Stability against breakup of charges (+2, −1, −2, +1, −1) of masses (10, 10, 3, 2, 1) in a plane

Five point charges move in a continuous plane, with H = Σ pᵢ²/2mᵢ + Σᵢ<ⱼ qᵢqⱼ/rᵢⱼ and ħ = 1. Particles 1 to 5 have charges +2, −1, −2, +1, −1 and masses 10, 10, 3, 2, 1. E is the bottom of the spectrum, at zero total momentum. Labels such as 12 name groups of particles. Is there a bound state, and by how much?

All bounds are rounded outwards (lower ones down, upper ones up). Percentages come from the printed numbers and, except the first trial function's, are rounded down.

By the HVZ theorem the continuum starts at the lowest breakup into two fragments. A trial energy proves binding only against lower bounds on those. A fragment with no attraction counts as 0, and a pair with attraction −g/r and ν = 1/mᵢ + 1/mⱼ has −2g²/ν. Triples are bounded below by a verified local energy (Barta) or by their pairs, and quadruples by a splitting into triples. Upper bounds come from Gaussians or from their own breakups. Rounded outwards:
12: g = 2, ν = 0.2, energy −40
13: g = 4, ν = 13/30, energy [−73.847, −73.846]
15: g = 2, ν = 1.1, energy [−7.273, −7.272]
24: g = 1, ν = 0.6, energy [−3.334, −3.333]
34: g = 2, ν = 5/6, energy −9.6
45: g = 1, ν = 1.5, energy [−1.334, −1.333]
123: [−77.533, −77.116], at least 4.4% below its pair 13
124: [−40.060, −40.000], not shown to be below its pair 12
125: [−42.224, −42.005], at least 5.0% below its pair 12
134: [−74.027, −73.846], not shown to be below its pair 13
135: [−73.970, −73.846], not shown to be below its pair 13
145: [−7.286, −7.272], not shown to be below its pair 15
234: [−9.615, −9.600], not shown to be below its pair 34
245: [−3.347, −3.333], not shown to be below its pair 24
345: [−9.615, −9.600], not shown to be below its pair 34
1234: [−83.887, −80.788]
1235: [−77.994, −77.116]
1245: [−42.485, −42.065]
1345: [−75.599, −75.179]
2345: [−9.619, −9.600]

The breakups are:
fragments | their charges | energy
1234 + 5 | 0, −1 | [−83.887, −80.788]
123 + 45 | −1, 0 | [−78.867, −78.449]
245 + 13 | −1, 0 | [−77.194, −77.179]
135 + 24 | −1, 0 | [−77.304, −77.179]
1235 + 4 | −2, +1 | [−77.994, −77.116]
1345 + 2 | 0, −1 | [−75.599, −75.179]
134 + 25 | +1, −2 | [−74.027, −73.846]
125 + 34 | 0, −1 | [−51.824, −51.605]
345 + 12 | −2, +1 | [−49.615, −49.600]
1245 + 3 | +1, −2 | [−42.485, −42.065]
124 + 35 | +2, −3 | [−40.060, −40.000]
234 + 15 | −2, +1 | [−16.888, −16.872]
2345 + 1 | −3, +2 | [−9.619, −9.600]
145 + 23 | +2, −3 | [−7.286, −7.272]
235 + 14 | −4, +3 | 0
The lowest is 1234 + 5.

A first trial function is exp(−Σ aᵢⱼrᵢⱼ²), with a₁₂ = 1.1, a₁₃ = 130, a₁₅ = 0.035, a₂₄ = 4.3, a₃₄ = 0.11, a₄₅ = 0.0047 and the rest zero. Its kinetic energy is Σaν ≈ (1.1 × 0.2 + 130 × 13/30 + 0.035 × 1.1 + 4.3 × 0.6 + 0.11 × 5/6 + 0.0047 × 1.5) ≈ 59.3. Each ⟨1/r⟩ is √(2π/Ω), where Ω is the pair's resistance in a network of conductances aᵢⱼ: Ω₁₂ = 0.8257, Ω₁₃ = 0.007687, Ω₁₄ = 1.010, Ω₁₅ = 25.20, Ω₂₃ = 0.8320, Ω₂₄ = 0.2271, Ω₂₅ = 25.84, Ω₃₄ = 1.016, Ω₃₅ = 25.21, Ω₄₅ = 25.97. The potential energy is −2 × 2.759 − 4 × 28.59 + 2 × 2.494 − 2 × 0.4993 + 2 × 2.748 − 5.260 + 0.4931 − 2 × 2.487 + 2 × 0.4992 − 0.4919 ≈ −119.6. The total, about −60.3, is 28% short of −83.887.

Sums of such Gaussians, with every aᵢⱼ locally optimized as a random search adds terms, under a growing cap on their widths, give in ball arithmetic the upper bounds U. Margins are relative, and rounded down.
Gaussians | U | margin below −83.887 | below −80.788 (no proof) | seconds
1 | −60.6 | −27.8% | −25.0% | 0.08
4 | −76.1 | −9.29% | −5.81% | 0.4
12 | −77.1 | −8.10% | −4.57% | 1.1
35 | −80.312 | −4.27% | −0.590% | 2.3
100 | −80.794 | −3.69% | 0.00742% | 5.7
300 | −80.810 | −3.67% | 0.0272% | 24

The best U is 0.022 below the fragments' own upper bound, but two upper bounds prove nothing. Binding stays unproved until 1234 + 5 can be shown to lie above −80.810. A separate splitting of H into triples gives E ≥ −85.08, so the binding energy is at most 4.30.

In the last trial state (⟨1/r⟩ is rounded so as to raise the energy, and ⟨r⟩ is uncertified):
pairs | qᵢqⱼ | ⟨1/r⟩ | ⟨r⟩ | ⟨r⟩ of the pair alone
12 | −2 | 24.590 | 0.100 | 0.0500
13 | −4 | 32.931 | 0.0639 | 0.0542
14 | +2 | 5.8866 | 0.294 | –
15 | −2 | 0.030617 | 51.3 | 0.275
23 | +2 | 13.485 | 0.126 | –
24 | −1 | 6.6359 | 0.286 | 0.300
25 | +1 | 0.030618 | 51.3 | –
34 | −2 | 6.4098 | 0.295 | 0.208
35 | +2 | 0.030618 | 51.3 | –
45 | −1 | 0.030617 | 51.3 | 0.750